The transverse-field Ising model on a ring of 8 with third-neighbour bonds, at Γ = 4

With Pauli matrices on 8 sites, H = C − Γ Σ Xᵢ and C = Σ J ZᵢZⱼ over 16 bonds:
J = 2 on 2–3, 3–4, 3–6, 3–8
J = 1 on 1–2, 1–4, 1–6, 2–5, 4–5, 5–8, 6–7, 7–8
J = −1 on 1–8, 2–7, 4–7, 5–6
Bound the lowest energy E₀.

Bounds are rounded outwards (lower ones down, upper ones up), and the values g(b) are rounded down before they are summed. Errors come from the printed bounds.

C is least, −12, in 4 configurations, such as {1,3,5} down, which frustrates 1–8, 5–6, 6–7, 7–8. So −12 − 8×4 = −44 ≤ E₀ ≤ −32, the energy with every X = 1. Give each site half of its bonds' energy, of size at most ½Σ|J|. Xᵢ anticommutes with that, so E₀ ≥ −3×√(4² + 2²) − 4×√(4² + 2.5²) − √(4² + 4²) ≥ −37.942.

No off-diagonal element is positive, so E₀ ≥ min Hψ/ψ over configurations, for any ψ > 0 (Barta). Take ψ = r^(C/2) with r = 0.8903. If flipping site i raises C by 2bᵢ, then Hψ/ψ = Σ g(bᵢ) with g(b) = −b/2 − 4×0.8903ᵇ, which is at least −5.579 at b = 8, −4.738 at 5, −4.514 at 4, −4.323 at 3, −4.171 at 2, −4.062 at 1, −4 at 0, −3.993 at −1, −4.047 at −2, −4.169 at −3, −4.367 at −4, −4.652 at −5, −6.134 at −8. The worst configuration at each value of C:
C | configurations | down spins of the worst | Hψ/ψ
−12 | 4 | {1,3,5} | g(8) + 2g(5) + 2g(2) + 2g(1) + g(0) ≥ −35.521
−10 | 8 | {1,3,5,6} | 2g(5) + 2g(4) + g(2) + g(1) + g(0) + g(−1) ≥ −34.73
−8 | 12 | {1,3} | g(8) + 3g(3) + g(2) + g(0) + g(−1) + g(−2) ≥ −34.759
−6 | 24 | {2,4,6} | 2g(4) + 3g(3) + g(0) + g(−2) + g(−3) ≥ −34.213
−4 | 28 | {3,7} | g(8) + 2g(3) + g(0) + 2g(−1) + 2g(−2) ≥ −34.305
−2 | 32 | {1,2,3,5} | g(5) + g(4) + 2g(1) + 2g(0) + g(−2) + g(−5) ≥ −34.075
0 | 40 | {2,4} | 2g(3) + 2g(2) + g(0) + 2g(−3) + g(−4) ≥ −33.693
2 | 32 | {2,7} | g(5) + g(2) + 2g(0) + 2g(−1) + g(−4) + g(−5) ≥ −33.914
4 | 28 | {1,5} | 2g(2) + 2g(1) + g(0) + 2g(−3) + g(−8) ≥ −34.938
6 | 24 | {6} | g(3) + g(2) + g(0) + 3g(−3) + 2g(−4) ≥ −33.735
8 | 12 | {1} | g(2) + g(0) + 3g(−1) + g(−2) + g(−5) + g(−8) ≥ −34.983
10 | 8 | {1…6} | g(1) + g(0) + g(−1) + g(−2) + 2g(−4) + 2g(−5) ≥ −34.14
12 | 4 | {7} | g(0) + 2g(−1) + 2g(−2) + 2g(−5) + g(−8) ≥ −35.518
So Barta's bound is E₀ ≥ −35.521.

The eigenvector certifies −33.76680 ≤ E₀ ≤ −33.76679. It has mean X ≈ 0.94, and weight ≈ 0.070 on the 4 minima of C. Optimized Barta and Rayleigh bounds, with sizes counted after symmetry, and errors from that upper end relative to the 1.76679 that it gains below −32:
  log ψ ∝ C (1 parameter): −35.517 (99.1%) and −33.734 (1.9%)
  a weight per bond (7 parameters): −35.206 (81%) and −33.740 (1.5%)
  + ZᵢZⱼ at distance 2 (14 parameters): −33.965 (11%) and −33.76617 (0.035%)
  + any function of each bᵢ (23 parameters): −33.807 (2.3%) and −33.76671 (<0.01%)
Minimizing ⟨H⟩ subject only to ⟨O†O⟩ ≥ 0 needs no enumeration. It gives −33.858 (5.2%; 47 moments) with O spanned by 1 and single Paulis, −33.858 (5.2%; 95 moments) with bond ZZ too and −33.76753 (0.042%; 430 moments, 0.5 s) with all bond strings.

The two simple lower bounds at other fields, each retuned, with wC shared out among the sites and the rest bounded by C's minimum:
Γ | w | anticommutation ≥ | r | Barta ≥ | E₀ ≤
0.25 | 0.05 | −13.65 | 0.61 | −12.79 | −12.34
1 | 0.3 | −18.47 | 0.737 | −16.09 | −14.45
3 | 0.9 | −31.39 | 0.8624 | −28.42 | −26.37
10 | 1 | −82.60 | 0.9519 | −81.54 | −80.70